Magnetization curves of an Ising model on the Shastry–Sutherland lattice, with J₁, J₂, J₃ and J₄

The infinite Shastry–Sutherland lattice has sites (1,−2), (−2,−1), (2,1), (−1,2), repeated with periods (6,0) and (0,6), with metric R² = x² + y². Each site has a spin σ = ±1, and H = Σ J σᵢσⱼ, counting each pair once, with couplings labelled by symmetry class.

class | R² | example | pairs per site
1 | 8 | (4,−1) to (2,1) | 1/2
2 | 10 | (2,1) to (−1,2) | 2
3 | 20 | (−2,−1) to (2,1) | 1
4 | 32 | (1,−2) to (5,2) | 1/2

Bound the least energy per site E₀ at each magnetization M from 0 to 1, for (J₁, J₂, J₃, J₄) = (6, 5, 1, 1), (10, 10, 3, 7), (20, 5, 13, −6) and (−12, 2, 4, 1).

With spatial averages M = ⟨σ⟩ and C = ⟨σᵢσⱼ⟩, the energy per site is E = (1/2)J₁C₁ + 2J₂C₂ + J₃C₃ + (1/2)J₄C₄. An inequality that holds in every state of a small cluster can be averaged over all the cluster's symmetry images. That makes it a linear constraint on these moments in any configuration, periodic or not. Below, a, b, c, … are the values on a cluster's sites, in order, and brackets give the classes of their pairs. Coexisting domains of two structures attain the chord between their points (M, E). Kanamori's method proves a chord to be E₀ by writing E minus the chord as a sum of nonnegative terms.

For (6, 5, 1, 1), E = 3C₁ + 10C₂ + C₃ + (1/2)C₄. A search of periodic cells suggests these structures, with moments (M, C₁, C₂, C₃, C₄):
I: σ = −1 only where x ≡ 0 mod 2 (4-site cell); (0, 1, −1, 1, 1); E = −11/2
II: σ = −1 only where y ≡ 1, 5 mod 9 (12-site cell); (1/3, −1/3, −1/3, 1/3, 1); E = −7/2
III: σ = −1 only where x + y ≡ 1 mod 3 (4-site cell); (1/2, 0, 0, 0, 0); E = 0
IV: σ = +1 everywhere; (1, 1, 1, 1, 1); E = 29/2

On the triangle a (2,1), b (−1,2), c (1,4) [bc in class 1; ab, ac in 2], ⟨(a+b+c)²⟩ = 3 + 2C₁ + 4C₂ ≥ 1, as the sum is odd, so L₁ = 1 + C₁ + 2C₂ ≥ 0.
On the square a (1,−2), b (−2,−1), c (2,1), d (−1,2) [ab, ac, bd, cd in 2; ad, bc in 3], ⟨(a+b+c+d−1)²⟩ = 5 − 8M + 8C₂ + 4C₃ ≥ 1, so L₂ = 1 − 2M + 2C₂ + C₃ ≥ 0.
On the rhombus a (1,−2), b (4,−1), c (2,1), d (5,2) [bc in 1; ab, ac, bd, cd in 2; ad in 4], ⟨(a+b+c+d−1)²⟩ = 5 − 8M + 2C₁ + 8C₂ + 2C₄ ≥ 1, so L₃ = 2 − 4M + C₁ + 4C₂ + C₄ ≥ 0.
Chord I–II is exact, as E − (6M − 11/2) = 2L₁ + L₂ + L₃ + (1/2)(1 − C₄) ≥ 0.
On (2,1), (−1,2) [in class 2], L₄ = ⟨(1−a)(1−b)⟩ = 1 − 2M + C₂ ≥ 0.
On (4,−1), (2,1) [in class 1], L₅ = ⟨(1−a)(1−b)⟩ = 1 − 2M + C₁ ≥ 0.
Chord II–III is exact, as E − (21M − 21/2) = L₂ + (1/2)L₃ + 6L₄ + (5/2)L₅ ≥ 0.
On (1,−2), (5,2) [in class 4], L₆ = ⟨(1−a)(1−b)⟩ = 1 − 2M + C₄ ≥ 0.
On (−2,−1), (2,1) [in class 3], L₇ = ⟨(1−a)(1−b)⟩ = 1 − 2M + C₃ ≥ 0.
Chord III–IV is exact, as E − (29M − 29/2) = 10L₄ + 3L₅ + (1/2)L₆ + L₇ ≥ 0.

So in a field, with energy E − hM, M = 0 for 0 < h < 6, M = 1/3 for 6 < h < 21, M = 1/2 for 21 < h < 29 and M = 1 for h > 29. A linear program at fixed M also bounds E₀, starting from the range that the one-site moment leaves each term alone (Fréchet's inequalities). The table gives its bound at the M of I, II and III as larger clusters are admitted, and the worst gap there, relative to the 11/2 by which I beats a random arrangement with the same M, which has E = 0.

M | 0 | 1/3 | 1/2 | gap
each term alone (Fréchet) | −29/2 | −29/6 | 0 | 164%
plus L on ≤ 3 sites | −17/2 | −29/6 | 0 | 55%
plus L on ≤ 4 sites | −11/2 | −7/2 | 0 | 0

For (10, 10, 3, 7), E = 5C₁ + 20C₂ + 3C₃ + (7/2)C₄. The candidates are:
V: σ = −1 only where x ≡ 1 mod 3 (4-site cell); (0, −1, 0, −1, −1); E = −23/2
III: M = 1/2, E = 0
IV: M = 1, E = 63/2

Chord V–III is exact, as E − (23M − 23/2) = 3L₂ + (7/2)L₃ + (3/2)L₅ ≥ 0.
Chord III–IV is exact, as E − (63M − 63/2) = 20L₄ + 5L₅ + (7/2)L₆ + 3L₇ ≥ 0.
So M = 0 for 0 < h < 23, M = 1/2 for 23 < h < 63 and M = 1 for h > 63. At M = 0 the linear program's bound, with Fréchet's inequalities always kept, drops from −23/2 to −29/2 without L₂ and −31/2 without L₃. No other single L matters there.

For (20, 5, 13, −6), E = 10C₁ + 10C₂ + 13C₃ − 3C₄. The candidates are:
V: M = 0, E = −20
VI: σ = −1 only at (2,1), (−7,2), (−1,2), (5,2), (−2,5), with periods (6,6), (−6,12) (12-site cell); (1/6, −2/3, 0, −2/3, 0); E = −46/3
VII: σ = −1 only at (4,−7), (−4,−5), (−7,−4), (1,−2), (10,−1), (2,1), (5,2), (−5,4), (−2,5), (8,7), (−1,8), (7,10), with periods (18,0), (0,18) (36-site cell); (1/3, −1/3, 1/9, −1/3, 1); E = −86/9
VIII: σ = −1 only at (4,−7), (−1,−4), (7,−2), (2,1), (−7,2), (−2,5), (8,7), (−5,10), with periods (18,0), (0,18) (36-site cell); (5/9, 1/9, 1/9, 1/9, 1); E = 2/3
IV: M = 1, E = 30

On a (1,−2), b (5,2), c (1,4), d (−1,2) [cd in 1; bc, da in 3; ab in 4], one of a = b, b ≠ c, c ≠ d, d ≠ a must fail. Their failure rates obey (1 − C₄)/2 + 2(1 + C₃)/2 + (1 + C₁)/2 ≥ 1, or L₈ = 2 + C₁ + 2C₃ − C₄ ≥ 0.
Chord V–VI is exact, as E − (28M − 20) = 5L₂ + 7L₅ + 2L₇ + 3L₈ ≥ 0.
On a cluster of 10 sites, optimized weights (not listed), checked on all 2¹⁰ states, give L₉ = 23 − 34M + 8C₁ + 18C₂ + 18C₃ − 5C₄ ≥ 0.
Chord VI–VII is exact, as E − ((104/3)M − 190/9) = (16/3)L₅ + (23/9)L₇ + (2/9)L₈ + (5/9)L₉ ≥ 0.
On a (1,−2), b (−2,−1), c (−4,1), d (2,1), e (−1,2), f (5,2), g (1,4), k (−2,5), l (4,5), m (2,7), add these lines, whose means follow the arrows:
  −2k − 3(c + m) − 4(a + b + f + l) − 5(e + g) − 6d → −40M
  2(bc + eg + lm) → 6C₁
  2(ab + ad + be + de + df + dg + fl + gl) + ce + gm → 18C₂
  3(ae + fg) + 2(bd + ck + dl + km) → 14C₃
  −2(af + dk) → −4C₄
  ac + fm − (cg + em) → 0, in a further class 5, with R² = 34
Over 2¹⁰ states the least sum is −22, so L₁₀ = 11 − 20M + 3C₁ + 9C₂ + 7C₃ − 2C₄ ≥ 0.
Chord VII–VIII is exact, as E − (46M − 224/9) = (20/3)L₅ + (47/9)L₇ + (10/9)L₁₀ + (7/9)(1 − C₄) ≥ 0.
Chord VIII–IV is exact, as E − (66M − 36) = 10L₄ + 10L₅ + 13L₇ + 3(1 − C₄) ≥ 0.
So M = 0 for 0 < h < 28, M = 1/6 for 28 < h < 104/3, M = 1/3 for 104/3 < h < 46, M = 5/9 for 46 < h < 66 and M = 1 for h > 66. At M = 0 the linear program's bound drops from −20 to −194/9 without L₈. No other single L matters there.

For (−12, 2, 4, 1), E = −6C₁ + 4C₂ + 4C₃ + (1/2)C₄. The candidates are:
IX: σ = −1 only where x + y ≡ 1 mod 4 (8-site cell); (0, 1, 0, −1, 1); E = −19/2
X: σ = −1 only where x − y ≡ 1, 3, 5, 15, 19, 23, 27 mod 36 (24-site cell); (1/6, 1, 0, −2/3, 1/3); E = −17/2
XI: σ = −1 only at (−2,−7), (−4,−5), (−1,−4), (1,−2), (−8,−1), (4,−1), (−10,1), (2,1), (−7,2), (11,2), (−5,4), (−2,5), (10,5), (−4,7), (8,7), (5,8), (7,10), (1,16), with periods (12,−12), (18,18) (48-site cell); (1/4, 1, 0, −1/2, 1/6); E = −95/12
XII: σ = −1 only at (−2,−7), (−4,−5), (−1,−4), (1,−2), (4,−1), (2,1), (−7,2), (−5,4), (−1,8), (1,10), with periods (12,12), (12,−12) (32-site cell); (3/8, 1, 0, −1/4, 1/4); E = −55/8
XIII: σ = −1 only where x − y ≡ 1, 5, 15 mod 24 (16-site cell); (1/2, 1, 0, 0, 1/2); E = −23/4
XIV: σ = −1 only at (−7,−4), (−5,−2), (4,−1), (2,1), (10,5), (8,7), (−1,8), (1,10), with periods (18,0), (0,18) (36-site cell); (5/9, 1, 1/9, 1/9, 1/9); E = −91/18
IV: M = 1, E = 5/2

On a (−1,2), b (1,4), c (5,2), d (1,−2) [ab in 1; bc, da in 3; cd in 4], one of a = b, b ≠ c, c ≠ d, d ≠ a must fail. Their failure rates obey (1 − C₁)/2 + 2(1 + C₃)/2 + (1 + C₄)/2 ≥ 1, or L₁₁ = 2 − C₁ + 2C₃ + C₄ ≥ 0.
Chord IX–X is exact, as E − (6M − 19/2) = 2L₂ + L₇ + (1/2)L₁₁ + (11/2)(1 − C₁) ≥ 0.
On a (5,−4), b (1,−2), c (7,−2), d (−2,−1), e (4,−1), f (2,1), g (−1,2), k (5,2), l (1,4), m (−2,5), o (4,5), add:
  −2(a + c) − 3(d + g + l + o) − 4(f + m) − 6(b + k) → −36M
  −4(ac + ef + gl) → −12C₁
  3(dg + lo) + 2(bd + bf + fk + ko) + fg + fl + gm + lm → 18C₂
  4(ab + bg + ck + df + fo + kl) → 24C₃
  4bk + 2fm → 6C₄
  2(dm + mo) − 2(de + eo) → 0, in a further class 6, with R² = 36
  2(bm + km) − 2(ad + co) → 0, in a further class 7, with R² = 58
Over 2¹¹ states the least sum is −32, so L₁₂ = 16 − 18M − 6C₁ + 9C₂ + 12C₃ + 3C₄ ≥ 0.
Chord X–XI is exact, as E − (7M − 29/3) = (5/4)L₂ + (3/4)L₇ + (1/6)L₁₂ + 5(1 − C₁) ≥ 0.
On a cluster of 11 sites, optimized weights (not listed), checked on all 2¹¹ states, give L₁₃ = 20 − 30M − 6C₁ + 15C₂ + 14C₃ + 3C₄ ≥ 0.
Chord XI–XII is exact, as E − ((25/3)M − 10) = (3/4)L₂ + (11/12)L₇ + (1/6)L₁₃ + 5(1 − C₁) ≥ 0.
On a (1,−2), b (−2,−1), c (2,1), d (−1,2), e (5,2), f (1,4), g (−2,5), k (4,5), add:
  −3(d + f) − 4(a + b + e + g + k) − 6c → −32M
  −6df → −6C₁
  2(ab + ac + bd + cd + ce + cf + ek + fk) + dg + fg → 18C₂
  4(ad + ef) + 2(bc + ck) → 12C₃
  2(ae + cg) → 4C₄
  2(bg + gk) − 2(af + de) → 0, in class 6
Over 2⁸ states the least sum is −20, so L₁₄ = 10 − 16M − 3C₁ + 9C₂ + 6C₃ + 2C₄ ≥ 0.
Chord XII–XIII is exact, as E − (9M − 41/4) = (7/8)L₂ + (13/8)L₇ + (1/4)L₁₄ + (21/4)(1 − C₁) ≥ 0.
Chord XIII–XIV is exact, as E − ((25/2)M − 12) = (7/4)L₄ + (5/2)L₇ + (1/4)L₁₄ + (21/4)(1 − C₁) ≥ 0.
Chord XIV–IV is exact, as E − (17M − 29/2) = 4L₄ + (1/2)L₆ + 4L₇ + 6(1 − C₁) ≥ 0.
So M = 0 for 0 < h < 6, M = 1/6 for 6 < h < 7, M = 1/4 for 7 < h < 25/3, M = 3/8 for 25/3 < h < 9, M = 1/2 for 9 < h < 25/2, M = 5/9 for 25/2 < h < 17 and M = 1 for h > 17. At M = 0 the linear program's bound drops from −19/2 to −553/54 without L₂ and −29/3 without L₁₁. No other single L matters there.

The searches whose results were kept took 2 s.